Moment bounds for a triangle of two-orbital ions with eight electrons

The cluster has six orbitals and eight electrons, with model parameters in eV:
- ions A, B and C: orbitals a and b at ε = 0; U = 4, J = 0.8
Each atom has Σ εᵢnᵢ + U Σ nᵢ↑nᵢ↓, plus Kanamori's (U − 5J/2)nᵢnⱼ − 2J Sᵢ·Sⱼ + J(c†ᵢ↑c†ᵢ↓cⱼ↓cⱼ↑ + h.c.) for each pair of its orbitals. The hopping −t Σσ (c†ᵢσ cⱼσ + h.c.) has t = 0.2 for A(a)–B(a), B(a)–C(a) and A(a)–C(a); t = 0.1 for A(b)–B(b), B(b)–C(b) and A(b)–C(b).

E(S) is this finite model's lowest energy with total spin S, measured from 17.6 eV, the rounded minimum without hopping. Do high-degree operators on single atoms or bilinears between atoms give the better lower bound?

Bounds are rounded outwards (lower ones down, upper ones up, after a tiny safety margin that can shift even round values). Gaps and percentages come from the printed numbers, and those marked ≤ are rounded up.

Writing n(s) for n electrons with spin s, the interacting atoms have these lowest energies at and near their fillings:
- A, B and C: 1(1/2) at 0; 2(0) at 3.2; 2(1) at 1.6; 3(1/2) at 8; 4(0) at 16

Without hopping, a lowest state has 2(1) on A, 3(1/2) on B and 3(1/2) on C, at 1.6 + 8 + 8. With it, numerical eigenvectors give E(0) ≤ −0.21842, E(1) ≤ −0.27589 and E(2) ≤ −0.39043. For certified lower bounds we minimize ⟨H⟩ over symmetric moments that make ⟨X†Y⟩ positive semidefinite for X and Y in one list for the whole cluster, in a state annihilated by Σnᵢ − 8, by the total Sᶻ − S and S⁺, and by operators that lead to an impossible sector. The list always has 1, c, c† and the bilinears within each atom.

One route adds the bilinears between atoms, which gives the D, Q and G conditions. The other makes each interacting atom's density matrix positive, and adds the spin-½ parts of its cubic operators c†cc and quintic ones c†c†ccc, with adjoints, in which just one orbital, a hopping one, appears an odd number of times. For example, with A's orbitals numbered in order, the commutator of c₁↑ with that atom's energy is 4n₁↓c₁↑ + 1.6n₂↑c₁↑ + 2.4n₂↓c₁↑ − 0.8S⁻₂c₁↓ + 0.8c†₁↓c₂↓c₂↑. Spin dressing adds Sᶻc↑ + S⁻c↓, with an ion's spin and another atom's hopping electron.

constraints | moments for each S | seconds | E(0) ≥ | E(1) ≥ | E(2) ≥ | gap/|E(2)|
atomic density matrices | 27, 51, 51 | 0.2 | −0.701 | −0.701 | −0.601 | 54%
those + cubic | 55, 107, 107 | 0.3 | −0.615 | −0.577 | −0.3916 | 0.30%
those + cubic + quintic | 115, 227, 227 | 0.8 | −0.494 | −0.479 | −0.3916 | 0.30%
DQG | 50, 108, 108 | 0.3 | −0.743 | −0.709 | −0.39044 | ≤0.01%
DQG + atomic density matrices | 53, 113, 113 | 0.5 | −0.439 | −0.436 | −0.39044 | ≤0.01%
both routes | 133, 273, 273 | 1.4 | −0.403 | −0.379 | −0.39044 | ≤0.01%
both + spin dressing | 165, 343, 343 | 1.7 | −0.337 | −0.3527 | −0.39044 | ≤0.01%

For the quintet, which hopping takes down to −0.390 eV, DQG ends within 0.01 meV, while the atomic route leaves 1.17 meV. The trial states put the triplet 114.54 meV above the quintet, and the table proves at least 37.73 meV. These are some uncertified optimal moments for S = 2, each rounded on its own, where a hop is Σσ (c†c + h.c.).

mean of | first row | with cubic | DQG | last row | trial state, symmetrized
electrons in A(a) | 1.333 | 1.359 | 1.333 | 1.333 | 1.333
electrons in A(b) | 1.333 | 1.308 | 1.333 | 1.333 | 1.333
spin squared on A | 1.167 | 1.174 | 1.174 | 1.174 | 1.174
hop A(a)–B(a) | 0.667 | 0.517 | 0.511 | 0.511 | 0.511
hop A(b)–B(b) | 0.667 | 0.502 | 0.511 | 0.511 | 0.511
spin product of A and B | 0.417 | 0.413 | 0.413 | 0.413 | 0.413

Scaling every hopping changes the comparison as follows.

S | factor | E(S) ≤ | with cubic | gap | DQG | gap
0 | 0.25 | −0.0511 | −0.154 | 201% | −0.551 | 978%
0 | 0.5 | −0.1046 | −0.308 | 194% | −0.597 | 471%
0 | 2 | −0.4791 | −1.231 | 157% | −1.125 | 135%
0 | 4 | −1.3599 | −2.464 | 81% | −2.021 | 49%
1 | 0.25 | −0.0611 | −0.1431 | 134% | −0.548 | 797%
1 | 0.5 | −0.1272 | −0.287 | 126% | −0.587 | 361%
1 | 2 | −0.6397 | −1.160 | 81% | −1.050 | 64%
1 | 4 | −1.5430 | −2.364 | 53% | −1.932 | 25%
2 | 0.25 | −0.081689 | −0.08197 | ≤0.35% | −0.081691 | ≤0.01%
2 | 0.5 | −0.17534 | −0.17601 | 0.38% | −0.17535 | ≤0.01%
2 | 2 | −0.88924 | −0.8906 | 0.15% | −0.88925 | ≤0.01%
2 | 4 | −1.99999 | −2.0011 | 0.056% | −2.00001 | ≤0.01%